Ising chain, with J₁, J₃, J₄, K, L and h

An infinite chain has spins σ = ±1. The energy is the sum over i of w = J₁σᵢ₋₁σᵢ + J₃σᵢ₋₃σᵢ + J₄σᵢ₋₄σᵢ + Kσᵢ₋₄σᵢ₋₂σᵢ + Lσᵢ₋₄σᵢ₋₃σᵢ₋₁σᵢ − hσᵢ. Bound the least energy per site, E₀, over all sequences, for (J₁, J₃, J₄, K, L, h) = (1, −6, 5, 1, 4, 3), (1, 1, 3, −5, 2, 5) and (1, 9, 4, 7, −7, 11).

A sequence is a walk v → v′ on 16 states, the last four symbols, and w(x) is the cost of appending x. For any function u, u(v′) − u(v) telescopes, so E₀ ≥ min [w + u(v′) − u(v)] over all steps. Any cycle's mean cost is an upper bound, and the best u reaches the minimum mean cycle.

For (1, −6, 5, 1, 4, 3), no step is cheaper than appending + to −+++, so E₀ ≥ 1 − 6 − 5 − 1 − 4 − 3 = −18.

v | w(+) | w(−)
++++ | 2 | −2
+++− | −8 | 8
++−+ | 0 | 0
++−− | −10 | 10
+−++ | 6 | −6
+−+− | 12 | −12
+−−+ | 4 | −4
+−−− | 10 | −10
−+++ | −18 | 18
−++− | −12 | 12
−+−+ | −16 | 16
−+−− | −10 | 10
−−++ | 2 | −2
−−+− | −8 | 8
−−−+ | 4 | −4
−−−− | −6 | 6

Write the state as abde. A linear program finds the best polynomial u of each degree.
Karp's algorithm finds the cycle (++−+−−+−), which gives E₀ ≤ −17/2. Gaps are relative to the full range of the energy per site, from the minimum to the maximum mean cycle, 45/2.
Degree 1, 4 coefficients: u = 2a + b gives E₀ ≥ −14, a gap of 24%.
Degree 2, 10 coefficients: u = (8a + 8b + 4d + 4e + ad + 10ae − be)/4 gives E₀ ≥ −17/2. Then no excess Δ = w + u(v′) − u(v) + 17/2 is negative:

v | u | Δ(+) | Δ(−)
++++ | 17/2 | 21/2 | 0
+++− | 2 | 9/2 | 14
++−+ | 6 | 15/2 | 0
++−− | −1/2 | 3/2 | 14
+−++ | 5 | 17/2 | 0
+−+− | −5/2 | 41/2 | 0
+−−+ | 5/2 | 11/2 | 0
+−−− | −5 | 35/2 | 0
−+++ | −1 | 0 | 59/2
−++− | 5/2 | 0 | 35/2
−+−+ | −5/2 | 0 | 49/2
−+−− | 1 | 0 | 25/2
−−++ | −9/2 | 14 | 27/2
−−+− | −2 | 0 | 39/2
−−−+ | −6 | 14 | 17/2
−−−− | −7/2 | 0 | 29/2

Δ vanishes along −−+− → −+−+ → +−++ → −++− → ++−+ → +−+− → −+−− → +−−+ → −−+−, which repeats (++−+−−+−), so E₀ = (J₃ − J₁ − 2J₄)/2 = −17/2. No other cycle ties. A cheapest fault, …(++−+−−+−) ++−++−+−−+− (++−+−−+−)…, pays 15/2 on ++−+ → +−++. Now vary h ≥ 0 alone. As E₀ is concave, certificates at the crossings and limits (not shown) prove the whole table.

a ground state | E₀ | range
(++−+−−+−) | −17/2 | 0 ≤ h ≤ 19/2
(++++−+−−+−) | (−33 − h)/5 | 19/2 ≤ h ≤ 10
(++++−) | (−13 − 3h)/5 | 10 ≤ h ≤ 19
(+) | 5 − h | h ≥ 19

For (1, 1, 3, −5, 2, 5), no step is cheaper than appending + to −−−−, so E₀ ≥ −1 − 1 − 3 − 5 − 2 − 5 = −17.

v | w(+) | w(−)
++++ | −3 | 3
+++− | −9 | 9
++−+ | 7 | −7
++−− | 1 | −1
+−++ | −9 | 9
+−+− | −7 | 7
+−−+ | 1 | −1
+−−− | 3 | −3
−+++ | −3 | 3
−++− | −1 | 1
−+−+ | −13 | 13
−+−− | −11 | 11
−−++ | −1 | 1
−−+− | −7 | 7
−−−+ | −11 | 11
−−−− | −17 | 17

Karp's algorithm finds the cycle (+++−+−), which gives E₀ ≤ −7. Gaps are relative to the full range, 24.
Degree 1, 4 coefficients: u = (8d + 9e − a)/2 gives E₀ ≥ −8, a gap of 4.2%.
Degree 2, 10 coefficients: u = (7d + 8e − b − ab − 2ad − ae − de)/2 gives E₀ ≥ −7. Then no excess Δ = w + u(v′) − u(v) + 7 is negative:

v | u | Δ(+) | Δ(−)
++++ | 9/2 | 4 | 4
+++− | −3/2 | 0 | 10
++−+ | 1/2 | 20 | 0
++−− | −15/2 | 18 | 8
+−++ | 13/2 | 0 | 10
+−+− | 1/2 | 0 | 4
+−−+ | 5/2 | 14 | 4
+−−− | −11/2 | 16 | 0
−+++ | 17/2 | 0 | 0
−++− | 1/2 | 6 | 0
−+−+ | 1/2 | 0 | 20
−+−− | −19/2 | 8 | 22
−−++ | 17/2 | 6 | 0
−−+− | 1/2 | 0 | 4
−−−+ | 1/2 | 4 | 18
−−−− | −19/2 | 0 | 24

Δ vanishes along +−+− → −+−+ → +−++ → −+++ → +++− → ++−+ → +−+−, which repeats (+++−+−), so E₀ = (J₄ + 3K − J₁ − J₃ − L − h)/3 = −7. No other cycle ties. A cheapest fault, …(+++−+−) ++++−+− (+++−+−)…, pays 4 on ++++ → +++−. Now vary h ≥ 0 alone.

a ground state | E₀ | range
(++−−−−) | (h − 20)/3 | 0 ≤ h ≤ 2
(+++−+−) | (−16 − h)/3 | 2 ≤ h ≤ 11
(+) | 2 − h | h ≥ 11

For (1, 9, 4, 7, −7, 11), no step is cheaper than appending + to −−++, so E₀ ≥ 1 − 9 − 4 − 7 − 7 − 11 = −37.

v | w(+) | w(−)
++++ | 3 | −3
+++− | 15 | −15
++−+ | −11 | 11
++−− | 1 | −1
+−++ | −1 | 1
+−+− | −17 | 17
+−−+ | −15 | 15
+−−− | −31 | 31
−+++ | −5 | 5
−++− | −21 | 21
−+−+ | 9 | −9
−+−− | −7 | 7
−−++ | −37 | 37
−−+− | −25 | 25
−−−+ | −23 | 23
−−−− | −11 | 11

Karp's algorithm finds the cycle (+++−−−), which gives E₀ ≤ −17. Gaps are relative to the full range, 32.
Degree 1, 4 coefficients: u = 7b + 4d + 4e gives E₀ ≥ −23, a gap of 19%.
Degree 2, 10 coefficients: nothing is gained, and the gap stays at 19%.
Degree 3, 14 coefficients: u = a + 6b + 5d + 7e − ab − ad − 3abd gives E₀ ≥ −17. Then no excess Δ = w + u(v′) − u(v) + 17 is negative:

v | u | Δ(+) | Δ(−)
++++ | 14 | 20 | 0
+++− | 0 | 44 | 0
++−+ | 12 | 4 | 12
++−− | −2 | 16 | 0
+−++ | 10 | 28 | 16
+−+− | −4 | 8 | 28
+−−+ | −4 | 8 | 24
+−−− | −18 | 0 | 48
−+++ | 22 | 4 | 0
−++− | 8 | 0 | 28
−+−+ | 4 | 32 | 0
−+−− | −10 | 16 | 16
−−++ | 2 | 0 | 60
−−+− | −12 | 8 | 44
−−−+ | −4 | 0 | 32
−−−− | −18 | 20 | 28

Δ vanishes along +−−− → −−−+ → −−++ → −+++ → +++− → ++−− → +−−−, which repeats (+++−−−), so E₀ = (J₁ − 3J₃ − J₄ + 3L)/3 = −17. No other cycle ties. A cheapest fault, …(+++−−−) ++++−−− (+++−−−)…, pays 4 on −+++ → ++++. Now vary h ≥ 0 alone.

a ground state | E₀ | range
(+++−−−) | −17 | 0 ≤ h ≤ 15
(++++−−−) | (−104 − h)/7 | 15 ≤ h ≤ 65/2
(++++−−) | (−26 − h)/3 | 65/2 ≤ h ≤ 34
(+) | 14 − h | h ≥ 34